The C3–C4 spin correlation in [4]radialene from energy bounds alone

[4]Radialene, C₈H₈, is the planar ring C(CH₂)–C(CH₂)–C(CH₂)–C(CH₂), numbered 1 to 4 in that order, with C5 on C1, C6 on C2, C7 on C3 and C8 on C4. The ring atoms lie on a circle in the yz plane, with z pointing from its centre to C1 and numbers increasing from +z towards +y, and outside bonds are radial (120° angles within substituents). Its bonds, and their symmetric copies, are C1–C2 = 1.50, C1–C5 = 1.34 and C–H = 1.09 Å. Ĥ is the Coulomb Hamiltonian of 8 π electrons (48 more are frozen) in 8 orbitals: π₁² π₂² π₃² π₄² of Hartree–Fock (RHF) in cc-pVDZ, and the 4 virtual π combinations closest to the STO-3G space. Its rounded integrals define a finite-basis problem, not the continuum one. Energies are in mEh, with totals counted from E(RHF) = −307.511 Eh. The Fock levels are π₁ −514, π₂ −371, π₃ −371, π₄ −297, π₅ 155, π₆ 293, π₇ 293 and π₈ 483. Percentages are uncertified weights of vectors in excitations i → a of the RHF determinant (only the largest are listed).

ψ is the lowest of 492 ¹Ag states (in D₂h), and A is the C3–C4 spin correlation, the scalar product of the π spins on the two atoms, averaged over its D₂h images. Operators are projected on these states. Atomic orbitals are the valence STO-3G functions, projected on the active orbitals and Löwdin-orthogonalized. Enclose ⟨A⟩ in ψ from the concavity of the lowest energy of Ĥ + λA, using a sharp floor under the second level and these trial states, found anew at each λ in fixed orbitals: configuration interaction with at most a given number of unpaired electrons, the seniority. Bounds are rounded outwards. Widths are taken from the printed bounds; other table entries, intermediate steps and diagnostics use unrounded values.

As exceptions, the worked example's bounds on ⟨A⟩, its δ, each λ* and ratios quoted in the text come from the printed numbers. The Ritz bound U is rounded up, and Temple's L down.

The RHF value is −0.0244. A's spectrum lies between A₋ = −0.5 and A₊ = 0.25. With ψ as a trial state, the lowest ¹Ag level of Ĥ + λ(A + 0.02) obeys E₀(λ) ≤ E₀(0) + λ(⟨A⟩ + 0.02). So ⟨A⟩ is enclosed by a Ritz bound U ≥ E₀(0) and Temple's L = E − σ²/(β − E) ≤ E₀(±λ), where E and σ are a trial state's mean energy and spread. β is the second level (at λ = 0, 34% π₄² → π₅²) rounded down, and is proved by an untimed Cholesky factorization after lifting the lowest state. λ is in mEh.

Seniority 4 (398 functions) has U = −101.1. At λ = 500, L = −124.46 − 79.114²/(179 + 124.46) ≈ −145.1, so ⟨A⟩ ≥ −0.02 + (−145.1 + 101.1)/500 ≈ −0.11. At λ = −500, L = −100.99 − 76.783²/(241 + 100.99) ≈ −118.3, so ⟨A⟩ ≤ −0.02 + (−101.1 + 118.3)/500 ≈ 0.02.
λ | E | σ | β | L | ⟨A⟩
−2000 | −192.2 | 177 | 147 | −284.8 | ≤ 0.08
−1000 | −118.6 | 99.6 | 232 | −146.9 | ≤ 0.03
−500 | −101.0 | 76.8 | 241 | −118.3 | ≤ 0.02
−200 | −98.6 | 69.4 | 237 | −113.0 | ≤ 0.04
0 | −101.1 | 67.6 | 230 | −115.0 | –
200 | −107.3 | 69.0 | 212 | −122.3 | ≥ −0.13
500 | −124.5 | 79.1 | 179 | −145.1 | ≥ −0.11
1000 | −176.0 | 120 | 109 | −226.3 | ≥ −0.15
2000 | −359.8 | 255 | −75 | −589.0 | ≥ −0.27

Summed over excited states, the uncertified curvature −E₀″(0) is χ = 2×0.0930²/334 (34% π₄² → π₅²) + 2×0.0569²/426 (25% π₁ → π₅) + 2×0.0439²/545 (41% π₁ → π₅) + 2×0.0579²/615 (31% π₂ π₃ → π₆ π₇) + … ≈ 9.96×10⁻⁵. If the uncertainty δ = U − L(0) = 13.9 and χ stayed constant, ±λ would give a width of 2δ/λ + χλ, which is least, 0.11, at λ* = √(27.8/(9.96×10⁻⁵)) ≈ 530. Of the actual 0.13, rounding aside, about 51% comes from the errors of L, 41% from curvature and the rest from the error of U.

For each trial space, trying round λ in a range set by λ*, the excitation gap and A's spread, and with the width in units of 0.0164, the distance from RHF's −0.0244 to the uncertified true −0.0408:
trial | dimension | ms each | δ | λ* | best λ tried | lower | upper | width
RHF | 1 | <0.1 | 330 | 2600 | ±1000 | A₋ | A₊ | 46
seniority 0 | 70 | 0.3 | 270 | 2300 | ±1000 | A₋ | A₊ | 46
seniority 2 | 230 | 1 | 280 | 2400 | ±1000 | A₋ | A₊ | 46
seniority 4 | 398 | 4 | 14 | 530 | ±500 | −0.11 | 0.02 | 7.9
seniority 6 | 478 | 7 | 6.0 | 350 | 200, −500 | −0.088 | −0.004 | 5.1

From seniority 4 to seniority 6, δ shrinks 2.3-fold and the width 1.5-fold. ⟨A⟩ is negative, as seniority 6 is the first to prove.